The hyperfine ground state of a trapped electron with 90 nuclei

A spin 1/2, S₁, has H = Σ A S₁·I (model values, MHz) with 6 × ³⁹K (I = 3/2, A = 50), 12 × ¹⁹F (I = 1/2, A = 24), 24 × ¹⁹F (I = 1/2, A = 15), 24 × ³⁵Cl (I = 3/2, A = 10) and 24 × ³⁹K (I = 3/2, A = 2). Bound the lowest energy E₀.

Bounds are rounded outwards (lower ones down, upper ones up), term by term in the sums for δ. Errors come from the printed bounds.

E₀ is at least the sum of the minima of H's parts, and for spins a ≤ b a dot product lies between −a(b+1) and ab. Nucleus by nucleus, E₀ ≥ −6×50×(1/2)×(3/2 + 1) − 12×24×(1/2)×(1/2 + 1) − 24×15×(1/2)×(1/2 + 1) − 24×10×(1/2)×(3/2 + 1) − 24×2×(1/2)×(3/2 + 1) = −1221.

Call the groups' total spins S₂ to S₆. A star of bonds has no sign problem, so by Perron–Frobenius the ground state has each at its largest size, K = 6×3/2 = 9 for S₂, 12×1/2 = 6 for S₃, 24×1/2 = 12 for S₄, 24×3/2 = 36 for S₅ and 24×3/2 = 36 for S₆. Lieb–Mattis gives its total spin, S = |9 + 6 + 12 + 36 + 36 − 1/2| = 197/2. The collinear state gives E₀ ≤ −(1/2)×(50×9 + 24×6 + 15×12 + 10×36 + 2×36) = −603, and group by group E₀ ≥ −50×(1/2)×(9 + 1) − 24×(1/2)×(6 + 1) − 15×(1/2)×(12 + 1) − 10×(1/2)×(36 + 1) − 2×(1/2)×(36 + 1) = −653.5.

Slice the couplings into nested layers, each with one coupling to a sum of spins S(…):
  26 S₁·S₂ ≥ −26×(1/2)×(9 + 1) = −130
  9 S₁·S(2,3) ≥ −9×(1/2)×(15 + 1) = −72
  5 S₁·S(2,3,4) ≥ −5×(1/2)×(27 + 1) = −70
  8 S₁·S(2,3,4,5) ≥ −8×(1/2)×(63 + 1) = −256
  2 S₁·S(2…6) ≥ −2×(1/2)×(99 + 1) = −100
So E₀ ≥ −628.

For spin 1/2 and A > 0 the ground state has every group up and the central spin down, mixed with single flip-flops. Its energy is −ΣAK/2 − δ, where the secular equation reads δ = Σ A²K/(2ΣAK + 2δ − A). Here 2ΣAK = 2412 and A²K = 50²×9 = 22500, 24²×6 = 3456, 15²×12 = 2700, 10²×36 = 3600, 2²×36 = 144. The right side falls with δ, so upper and lower bounds alternate, starting from half the largest A:
  δ ≤ 25 gives δ ≥ 22500/2412 + 3456/2438 + 2700/2447 + 3600/2452 + 144/2460 ≥ 9.32 + 1.41 + 1.1 + 1.46 + 0.05 = 13.34
  δ ≥ 13.34 gives δ ≤ 22500/2388.68 + 3456/2414.68 + 2700/2423.68 + 3600/2428.68 + 144/2436.68 ≤ 9.42 + 1.44 + 1.12 + 1.49 + 0.06 = 13.53
  δ ≤ 13.53 gives δ ≥ 22500/2389.06 + 3456/2415.06 + 2700/2424.06 + 3600/2429.06 + 144/2437.06 ≥ 9.417 + 1.431 + 1.113 + 1.482 + 0.059 = 13.502
  δ ≥ 13.502 gives δ ≤ 22500/2389.004 + 3456/2415.004 + 2700/2424.004 + 3600/2429.004 + 144/2437.004 ≤ 9.419 + 1.432 + 1.114 + 1.483 + 0.06 = 13.508
So E₀ ≥ −(2412/4 + 13.508) = −616.508, and E₀ ≤ −616.502.

From above, couple spins of sizes a and b to c (a ⊗ b → c), step by step. In a coupled state Sᵢ acts as gᵢS(X) (projection theorem), with g = 1 at first. Joining X to Y adds the energy G times the product S(X)·S(Y), where G = Σ A gᵢgⱼ over the bonds between them:
  Align S(2,3,4,5) to 63: g = 2/21 for spin 6, 1/7 for spin 9, 4/21 for spin 12 and 4/7 for spin 36.
  S₁ with S(2,3,4,5), 1/2 ⊗ 63 → 125/2: product (3968.75 − 0.75 − 4032)/2 = −32, G = 50×(1/7) + 24×(2/21) + 15×(4/21) + 10×(4/7) = 18, energy −576; g scales by (0.75 − 32)/3968.75 = −1/127 and 128/127.
  S(1…5) with S₆, 125/2 ⊗ 36 → 197/2: product (9800.75 − 3968.75 − 1332)/2 = 2250, G = 2×(−1/127) = −2/127, energy −4500/127.
So E₀ ≤ −576 − 4500/127 < −611.43, with S = 197/2.

Diagonalizing 6 states certifies −616.5043 ≤ E₀ ≤ −616.5042 MHz. Measured from the upper end, and relative to the 13.5042 that it gains below the collinear state, the errors are 4476% for nuclei, 274% for groups, 85% for layers, 0.028% for δ's lower bound on E₀ and 38% for the coupled state. At total Sᶻ = 197/2, ⟨Sᶻ⟩ ≈ −0.489 for S₁, 8.992 for S₂, 5.999 for S₃, 11.999 for S₄, 35.999 for S₅ and 36.000 for S₆.